Band minimum with anisotropic spin–orbit coupling, in a centred rectangular lattice with plane group cm

A spin-½ particle in the infinite plane has H = p² + 0.8 p₁σy − 0.4 p₂σx + V, where p₁ and p₂ are the components of −i∇ along ∇x and across it (on the side of ∇y), and

V = −2 C₁ − C₂
C₁ = cos x sin y
C₂ = cos 3x cos y

The coordinates are the phases bᵢ·r of the conventional cell's reciprocal basis, so ∇² = ∂x² + 2∂y², with energies in units of ħ²b₁²/2m. Reciprocal vectors G = (h, j) have integer entries with h + j even, and |G|² = h² + 2j². Bound its least energy E₁ over all Bloch vectors.

Bounds are rounded outwards (lower ones down, upper ones up), and squared distances are rounded up. Percentages come from the printed numbers.

Term by term V ≥ −(2×1 + 1×1) = −3, and subdividing the cell proves V ≥ v = −2.24. First bound E₀, the least energy of p² + V, whose eigenfunction is positive and so fully symmetric.

function | t = p² | mean square
f₁ = 1 | 0 | 1
f₂ = cos x sin y | 3 | 1/4
f₃ = cos 2x | 4 | 1/2
f₄ = cos 2y | 8 | 1/2
f₅ = cos 3x cos y | 11 | 1/4
f₆ = cos 2x cos 2y | 12 | 1/4
f₇ = cos 2x sin 2y | 12 | 1/4
f₈ = cos 4x sin 2y | 24 | 1/4

C₁f₁ = f₂
C₂f₁ = f₅
Vf₁ = −2 f₂ − f₅
C₁f₂ = (1/4) f₁ + (1/4) f₃ − (1/4) f₄ − (1/4) f₆
C₂f₂ = (1/4) f₇ + (1/4) f₈
Vf₂ = −0.5 f₁ − 0.5 f₃ + 0.5 f₄ + 0.5 f₆ − 0.25 f₇ − 0.25 f₈

Orthogonal to f₁ and f₂, p² + V ≥ t + v ≥ 3 − 2.24 = 0.76. So E = −0.36 is a lower bound if the Schur complement of p² + V − E on f₁ and f₂ is nonnegative. Each other function lowers that by at most the product of its couplings over t + v − E, which leaves [[a, b], [b, c]], with
a = 0.36 − 0.25/9.12 ≥ 0.3325
c = 0.84 − 0.125/2.12 − 0.125/6.12 − 0.078125/10.12 − 0.015625/22.12 ≥ 0.7521
b = −0.5
As a > 0 and ac ≥ b², E₀ ≥ −0.36. From above, f₁ + u f₂ has energy (−u + 0.75 u²)/(1 + 0.25 u²), and u = 0.61 gives E₀ ≤ −0.302. More functions give −0.3408 ≤ E₀ ≤ −0.3407.

Without V the least energy is min [p² − 0.8 |p|] = −0.16, so E₁ ≥ −2.400. Multiplying the minimizing spinor plane wave by that eigenfunction gives E₁ ≤ E₀ − 0.16 ≤ −0.500. Completing squares, H = (p₁ + 0.4σy)² + (p₂ − 0.2σx)² − 0.2 + V. A gauge field, even a matrix one, can't bring the kinetic energy below that of the spinor's modulus, so this diamagnetic inequality gives E₁ ≥ E₀ − 0.2 ≥ −0.541. Or give a share s of p² to the spin terms and the rest to V, and add the two parts' least energies. These rows include the best of s = 0.1, 0.2, …, 0.9:

s | spin part ≥ | lattice part ≥ | E₁ ≥
0.2 | −0.800 | −0.417 | −1.217
0.4 | −0.400 | −0.532 | −0.932
0.6 | −0.267 | −0.720 | −0.987

V's symmetries, with the spin turned to match, and time reversal leave 1/4 of the zone, a quadrilateral with corners Γ = (0, 0), (1, 0), (1, 1/4) and (0, 3/4). Keep 86 spinor waves, and use H ≥ p² − 0.8 |p| − 2.24 on the rest, with |p| ≥ |G| − max |k|, in a Schur complement at energy 1.2, to get a lower matrix. Cut the domain into cells, and let μ be the lower matrix's least eigenvalue at k, which is at most the lowest band there. For any point c, μ − |k − c|² is concave in k, so its least value at the corners bounds the whole cell. With rounded entries, eight triangles give E₁ ≥ −0.523:

corners | μ there | c | squared distance to c | least difference
Γ, (1/2, 0), (1/4, 1/16) | −0.378, −0.503, −0.488 | (0.38, 0) | 0.145, 0.015, 0.025 | −0.523
Γ, (1/2, 1/8), (1/2, 1/2) | −0.378, −0.484, −0.223 | (0.32, 0.14) | 0.142, 0.033, 0.292 | −0.520
Γ, (1/2, 1/2), (0, 3/8) | −0.378, −0.223, −0.351 | (0.2, 0.2) | 0.120, 0.270, 0.102 | −0.498
(0, 3/8), (1/2, 1/2), (0, 3/4) | −0.351, −0.223, −0.221 | (0.1, 0.48) | 0.033, 0.161, 0.156 | −0.384
(1/4, 1/16), (1/2, 0), (1/2, 1/8) | −0.488, −0.503, −0.484 | (0.4, 0.02) | 0.027, 0.011, 0.033 | −0.517
(1/2, 0), (1, 0), (1/2, 1/8) | −0.503, −0.227, −0.484 | (0.5, 0.02) | 0.001, 0.251, 0.023 | −0.507
(1/2, 1/8), (1, 0), (1, 1/4) | −0.484, −0.227, −0.221 | (0.52, 0.12) | 0.001, 0.260, 0.265 | −0.487
(1/2, 1/8), (1, 1/4), (1/2, 1/2) | −0.484, −0.221, −0.223 | (0.51, 0.14) | 0.001, 0.265, 0.260 | −0.486

Ritz's value at about (0.402, 0), found by the bisection below, gives E₁ ≤ −0.510694. The slack is the distance to the best upper bound, as a share of E₀ − E₁ ≈ 0.170. Now bisect the worst cell repeatedly, each half keeping its parent's bound if that is better. Here the corner values and distances aren't rounded.

method | E₁ ≥ | slack | time
diamagnetic | −0.541 | 18% | –
sharing, s = 0.4 | −0.932 | 248% | –
two triangles | −0.690 | 105% | 17 ms
eight triangles | −0.5183 | 4.5% | 89 ms
30 triangles | −0.510702 | 0.0047% | 0.4 s

So −0.510702 ≤ E₁ ≤ −0.510694. At Γ the band is at least −0.378, so the minimum isn't there. The spin terms gain between 1.06 and 1.07 times what they do without V. At other couplings:

spin–orbit terms times | E₀ − E₁ | without V | a near-best k
0.5 | [0.042, 0.043] | 0.040 | (0.20, 0)
1 | [0.169, 0.171] | 0.160 | (0.40, 0)
1.5 | [0.381, 0.382] | 0.360 | (0.61, 0)